Three-index conditions on a few orbitals: HCN⁺ with N–C–H at 120°, (5e, 5o)

The model geometry is linear, with these bond lengths in Å: C–N 1.21; C–H 1.11. From there the angle N–C–H is set to 120°. H is the Coulomb Hamiltonian of 5 electrons in the 5 natural orbitals of a ²A′ CASSCF/cc-pVDZ solution, with 4 inner orbitals (4 a′) kept full. This finite model is defined by its integrals in double precision, and its lower bounds say nothing about the continuum.

Orbitals (Cs labels; main atomic weights):
1 (a″): π(C–N); N 2p 60%, C 2p 39%
2 (a′): mixed; N 2p 49%, C 2p 19%, N 2s 19%
3 (a′): mixed; N 2p 66%, C 2p 18%
4 (a′): in-plane π*(C–N); N 2p 45%, C 2p 42%
5 (a″): π*(C–N); C 2p 59%, N 2p 39%

The determinant Φ with occupations |22100⟩ and unpaired spins up lies at −92.3795 hartree. E is H's lowest doublet eigenvalue, in millihartree (mEh) from there, and −E will be called the correlation energy. On which orbitals must T1 and T2′ be imposed to mend the DQG lower bound?

Energy bounds are rounded outwards (lower ones down, upper ones up). The gaps and percentages that follow come from the printed numbers.

⟨H⟩ is linear in the one- and two-electron density matrices (the moments), so its minimum under conditions that every state obeys is a lower bound, here certified in interval arithmetic. The minimizing moments are called the optimum. With annihilators a, occupations n = a†a and their total N, ⟨B†B⟩ ≥ 0 for any linear combination B of monomials aa (D), a†a† (Q) or a†a (G). For aaa (T1) or a†aa (T2), the three-electron terms cancel in ⟨B†B + BB†⟩ ≥ 0. T2′ is ⟨B†B + CC†⟩ ≥ 0, where C is of type a†aa and B adds single annihilators to it. With S_z = S = 1/2, the sum rules are ⟨X(N↑ − 3)⟩ = ⟨X(N↓ − 2)⟩ = ⟨XS₊⟩ = 0 for X = 1 or a†a.

Full CI (39 ²A′ functions) gives a state Ψ with the leading weights |22100⟩ 0.896, |20120⟩ 0.025, |02102⟩ 0.021, |11111⟩ 0.020, |20210⟩ 0.0075, |11201⟩ 0.0072 and occupations 1.913, 1.889, 1.006, 0.102, 0.090. Ψ proves E ≤ −112.422 and is numerically exact, so a lower bound's gap to that is its own slack. DQG gives E ≥ −121.25 in 0.06 s, a gap of 8.828 mEh, or 7.9% of the correlation energy.

Restricted to k orbitals, T1 and T2′ are matrices with one row for each operator, or C(2k,3) + 2k C(2k,2) + 2k rows. The DQG optimum, with (uncertified) occupations 1.859, 1.870, 1.050, 0.119, 0.102, violates them by over 10⁻⁵ on 4 of the 10 pairs, 10 of the 10 triples and 5 of the 5 quadruples of orbitals. An eigenvalue is the least value of a condition's mean square over B with coefficients of norm 1. Each line below adds the conditions on one of the most violated sets to DQG, or on all sets of a size at once, as separate matrices.
orbitals | rows | lowest eigenvalue | E ≥ | DQG gap closed
{1,5} | 32 | −0.0073 | −121.07 | 2.0%
{2,5} | 32 | −0.0042 | −121.17 | 0.9%
{2,3,4} | 116 | −0.0091 | −120.54 | 8.0%
{1,2,5} | 116 | −0.0087 | −120.66 | 6.7%
{2,3,5} | 116 | −0.0087 | −121.00 | 2.8%
{1,2,4,5} | 288 | −0.019 | −118.11 | 36%
{1,3,4,5} | 288 | −0.011 | −119.65 | 18%
{1,2,3,5} | 288 | −0.011 | −119.60 | 19%
{1,2,3,4} | 288 | −0.011 | −120.23 | 12%
all pairs | 320 | – | −121.01 | 2.7%
all triples | 1160 | – | −119.85 | 16%
all quadruples | 1440 | – | −116.98 | 48%

Now grow the best of those quadruples, 1 [π(C–N)], 2 [mixed], 4 [in-plane π*(C–N)] and 5 [π*(C–N)], by adding each time the orbital that exposes the lowest eigenvalue. The DQG optimum violates T1 on the set. For B = a₅↑a₁↓a₁↑ (braces are anticommutators), {B†, B} = n₁↑n₁↓n₅↑ + (1−n₁↑)(1−n₁↓)(1−n₅↑) = 1 − n₁↑ − n₁↓ − n₅↑ + n₁↑n₁↓ + n₁↑n₅↑ + n₁↓n₅↑ has the mean 0.003 in Ψ, but −0.007 in that optimum.
The DQG optimum violates T2′ on the set. Take B₁ = a†₂↑a₁↓a₁↑ and B₂ = a†₄↑a₅↑a₁↓.
rounded mean of | Ψ | DQG
{B₁†, B₁} = n₁↑n₁↓(1−n₂↑) + (1−n₁↑)(1−n₁↓)n₂↑ = n₂↑ + n₁↑n₁↓ − n₁↑n₂↑ − n₁↓n₂↑ | 0.058 | 0.053
{B₂†, B₂} = n₁↓(1−n₄↑)n₅↑ + (1−n₁↓)n₄↑(1−n₅↑) | 0.024 | 0.015
{B₁†, B₂} = −[n₁↓ + (1−n₁↓)]a†₁↑a†₄↑a₅↑a₂↑ = −a†₁↑a†₄↑a₅↑a₂↑ | −0.030 | −0.036
In the last column the cross term's size exceeds the Cauchy–Schwarz limit √(0.053×0.015) = 0.028. For B = B₁ + 2B₂, ⟨B†B + BB†⟩ = 0.053 + 4×0.015 − 4×0.036 = −0.031, against 0.034 in Ψ. With 288 rows on {1,2,4,5} (0.2 s), E ≥ −118.11: 36% of the DQG gap is closed.

Orbital 3 [mixed] comes last. The previous optimum violates T1 on the enlarged set. Take B₁ = a₅↑a₃↓a₂↑, B₂ = a₄↑a₃↓a₁↑ and B₃ = a₅↑a₁↓a₁↑.
rounded mean of | Ψ | optimum
{B₁†, B₁} = n₂↑n₃↓n₅↑ + (1−n₂↑)(1−n₃↓)(1−n₅↑) = 1 − n₂↑ − n₃↓ − n₅↑ + n₂↑n₃↓ + n₂↑n₅↑ + n₃↓n₅↑ | 0.0395 | 0.0429
{B₂†, B₂} = n₁↑n₃↓n₄↑ + (1−n₁↑)(1−n₃↓)(1−n₄↑) | 0.0372 | 0.0403
{B₃†, B₃} = n₁↑n₁↓n₅↑ + (1−n₁↑)(1−n₁↓)(1−n₅↑) | 0.0026 | 0.0020
{B₁†, B₂} = [n₃↓ + (1−n₃↓)]a†₂↑a†₅↑a₄↑a₁↑ = a†₂↑a†₅↑a₄↑a₁↑ | 0.0300 | 0.0326
{B₁†, B₃} = [n₅↑ + (1−n₅↑)]a†₂↑a†₃↓a₁↓a₁↑ = a†₂↑a†₃↓a₁↓a₁↑ | 0.0002 | −0.0039
{B₂†, B₃} = [n₁↑ + (1−n₁↑)]a†₃↓a†₄↑a₅↑a₁↓ = a†₃↓a†₄↑a₅↑a₁↓ | 0.0000 | 0.0055
For B = B₁ − B₂ + 2B₃, the last column gives ⟨B†B + BB†⟩ = 0.0429 + 0.0403 + 4×0.0020 − 2×0.0326 − 4×0.0039 − 4×0.0055 = −0.0116, against 0.0279 in Ψ.
The previous optimum violates T2′ on the enlarged set. Take B₁ = a†₁↓a₅↑a₂↑, B₂ = a†₁↓a₄↑a₁↑ and B₃ = a†₃↓a₅↑a₁↑.
rounded mean of | Ψ | optimum
{B₁†, B₁} = (1−n₁↓)n₂↑n₅↑ + n₁↓(1−n₂↑)(1−n₅↑) = n₁↓ − n₁↓n₂↑ − n₁↓n₅↑ + n₂↑n₅↑ | 0.0582 | 0.0619
{B₂†, B₂} = n₁↑(1−n₁↓)n₄↑ + (1−n₁↑)n₁↓(1−n₄↑) | 0.0214 | 0.0254
{B₃†, B₃} = n₁↑(1−n₃↓)n₅↑ + (1−n₁↑)n₃↓(1−n₅↑) | 0.0044 | 0.0047
{B₁†, B₂} = [(1−n₁↓) + n₁↓]a†₂↑a†₅↑a₄↑a₁↑ = a†₂↑a†₅↑a₄↑a₁↑ | 0.0300 | 0.0326
{B₁†, B₃} = −[n₅↑ + (1−n₅↑)]a†₂↑a†₃↓a₁↓a₁↑ = −a†₂↑a†₃↓a₁↓a₁↑ | −0.0002 | 0.0039
{B₂†, B₃} = −[n₁↑ + (1−n₁↑)]a†₃↓a†₄↑a₅↑a₁↓ = −a†₃↓a†₄↑a₅↑a₁↓ | 0.0000 | −0.0055
For B = B₁ − 2B₂ − 2B₃, the last column gives ⟨B†B + BB†⟩ = 0.0619 + 4×0.0254 + 4×0.0047 − 4×0.0326 − 4×0.0039 − 8×0.0055 = −0.0077, against 0.0422 in Ψ. With 580 rows on {1,2,3,4,5} (0.5 s), E ≥ −113.636: 86% of the DQG gap is closed, and 1.214 mEh (1.1% of the correlation energy) is left.

Leaving one orbital out loses part of the full gain, from DQG to T1 and T2′ on all orbitals:
orbital | occupation in Ψ | E ≥ | share of the full gain lost
1 [π(C–N)] | 1.913 | −119.49 | 77%
2 [mixed] | 1.889 | −119.65 | 79%
3 [mixed] | 1.006 | −118.11 | 59%
4 [in-plane π*(C–N)] | 0.102 | −119.60 | 78%
5 [π*(C–N)] | 0.090 | −120.23 | 87%